Deep tunnelling of CD₃ in thioacetyl bromide

The CD₃ group of thioacetyl bromide (SMILES CC(=S)Br) turns about its C–C bond. In cm⁻¹, on 2π-periodic functions,

H = −2.68 d²/dφ² + V, V = 601(1 − cos 3φ)/2 − 8(1 − cos 6φ)/2.

V was fitted to MP2/def2-TZVPP energies along a relaxed scan, and F = 2.68 comes from the reduced moment of inertia; the rounded numbers define H.

The ground state, of energy E₀, has period 2π/3. The lowest level whose state gains a phase exp(2πi/3) over that angle lies higher by δ. Bound δ without subtracting two energies. All claims are about this model, not about experiment.

Bounds on E₀, δ and the integrals M and R are rounded outwards (lower ones down, upper ones up), but the tabulated q± and ψ± to the nearest. Ratios, percentages and bounds on δ come from the printed numbers.

Put θ = 3φ, let ψ be the ground state, and write M = ∫ψ² dθ and R = ∫ψ⁻² dθ over one period. Write the other state as fψ, with f(θ + 2π) = exp(2πi/3)f(θ). Then δ = min 24.12∫ψ²|f′|²/∫ψ²|f|². Over any period f changes by √3|f|, so by Cauchy–Schwarz 3|f|² ≤ R∫ψ²|f′|², and δ ≥ 72.36/(MR). Since 4·8 < 601, V rises all the way from θ = 0 to π, and ψ falls. Now try f = 1 + (exp(2πi/3) − 1)t, with t(θ) = R⁻¹∫₀^θ ψ⁻². It has |f|² = 1 − 3t(1 − t), and ψ²t ≤ θ/R up to π, so ∫ψ²|f|² ≥ M − 3π²/R and δ ≤ 72.36/(MR − 3π²).

A rough E₀ is enough. With c = cos θ, exp(2.3c) has local energy 164.9052 − 245.024c + 135.5948c² ≥ 54.2, which is Barta's lower bound. The state cos^8(θ/2) has ⟨c⟩ = 8/9 and energy 24.12·8²/60 + 601/18 − 8·17/(9·10) ≈ 25.73 + 33.39 − 1.51. So 54.2 ≤ E₀ ≤ 57.7.

Start at the barrier top with ψ = 1, ψ′ = 0, and follow ψ″ = qψ, q = (V − E₀)/24.12, into the well. By Sturm's comparison a larger q makes ψ larger. On 6 steps of 30°, use q₊ = (max V − 54.2)/24.12 or q₋ = (min V − 57.7)/24.12, with values of ψ± at each step's end:

θ | V | q₋ | q₊ | ψ₋ | ψ₊
180° to 150° | 601.0 to 558.7 | 20.77 | 22.67 | 5.48 | 6.09
150° to 120° | 558.7 to 444.8 | 16.05 | 20.92 | 47.3 | 67.7
120° to 90° | 444.8 to 292.5 | 9.735 | 16.19 | 275 | 594
90° to 60° | 292.5 to 144.3 | 3.588 | 9.880 | 955 | 3500
60° to 30° | 144.3 to 38.3 | −0.8060 | 3.733 | 1830 | 12300
30° to 0° | 38.3 to 0.0 | −2.392 | −0.6609 | held | 24100

The first entries are cosh(4.558π/6) and cosh(4.761π/6). ψ₋ is held constant from the step on which it would turn down, since the true ψ keeps rising. Integrating exactly, M ≤ 2∫ψ₊² ≤ 4.36×10⁸ and R ≤ 2∫ψ₋⁻² ≤ 0.440, which already proves δ ≥ 3.77×10⁻⁷ cm⁻¹. The table refines the steps, and its starred rows use 57.264 ≤ E₀ ≤ 57.266, from 11 plane waves and a Schur complement.

steps | M | R | δ | upper/lower | time
6 | [6070000, 4.36×10⁸] | [0.420, 0.440] | [3.77×10⁻⁷, 2.84×10⁻⁵] | 75 | 1 ms
20 | [3.05×10⁷, 1.19×10⁸] | [0.4207, 0.4246] | [1.43×10⁻⁶, 5.64×10⁻⁶] | 3.9 | 2 ms
100 | [5.04×10⁷, 7.34×10⁷] | [0.4212, 0.4231] | [2.33×10⁻⁶, 3.41×10⁻⁶] | 1.46 | 7 ms
500 | [5.57×10⁷, 6.66×10⁷] | [0.4213, 0.4229] | [2.56×10⁻⁶, 3.09×10⁻⁶] | 1.21 | 30 ms
2500 | [5.68×10⁷, 6.53×10⁷] | [0.4214, 0.4229] | [2.62×10⁻⁶, 3.03×10⁻⁶] | 1.16 | 200 ms
2500* | [5.772×10⁷, 5.830×10⁷] | [0.422617, 0.422635] | [2.936×10⁻⁶, 2.967×10⁻⁶] | 1.011 | 200 ms
20000* | [5.7969×10⁷, 5.8046×10⁷] | [0.4226246, 0.4226276] | [2.9496×10⁻⁶, 2.9536×10⁻⁶] | 1.0014 | 1.3 s

At 2500 steps the rough E₀ accounts for 93% of ln(upper/lower). In the end E₀ is known to 0.002 cm⁻¹ and δ to 4.0×10⁻⁹, or 0.14% of itself; subtraction would need both levels to 11 digits (uncertified, it gives 2.9516×10⁻⁶). Half a tunnelling period of the CD₃ group in thioacetyl bromide is about 5.7×10⁻⁶ s. Mathieu's deep-well formula 144.72·√(2/π)·s^(3/4)·exp(−4√s), with s = 601/24.12 ≈ 24.9171 and the term −8(1 − cos 6φ)/2 ignored, gives 2.74×10⁻⁶, or 0.929 times the lower bound.

Gaps and ratios use the printed bounds unless stated. Intermediate decimals and uncertified values are each rounded from full precision. The final bounds are the row with 20000 steps, and the worked staircase is the first row.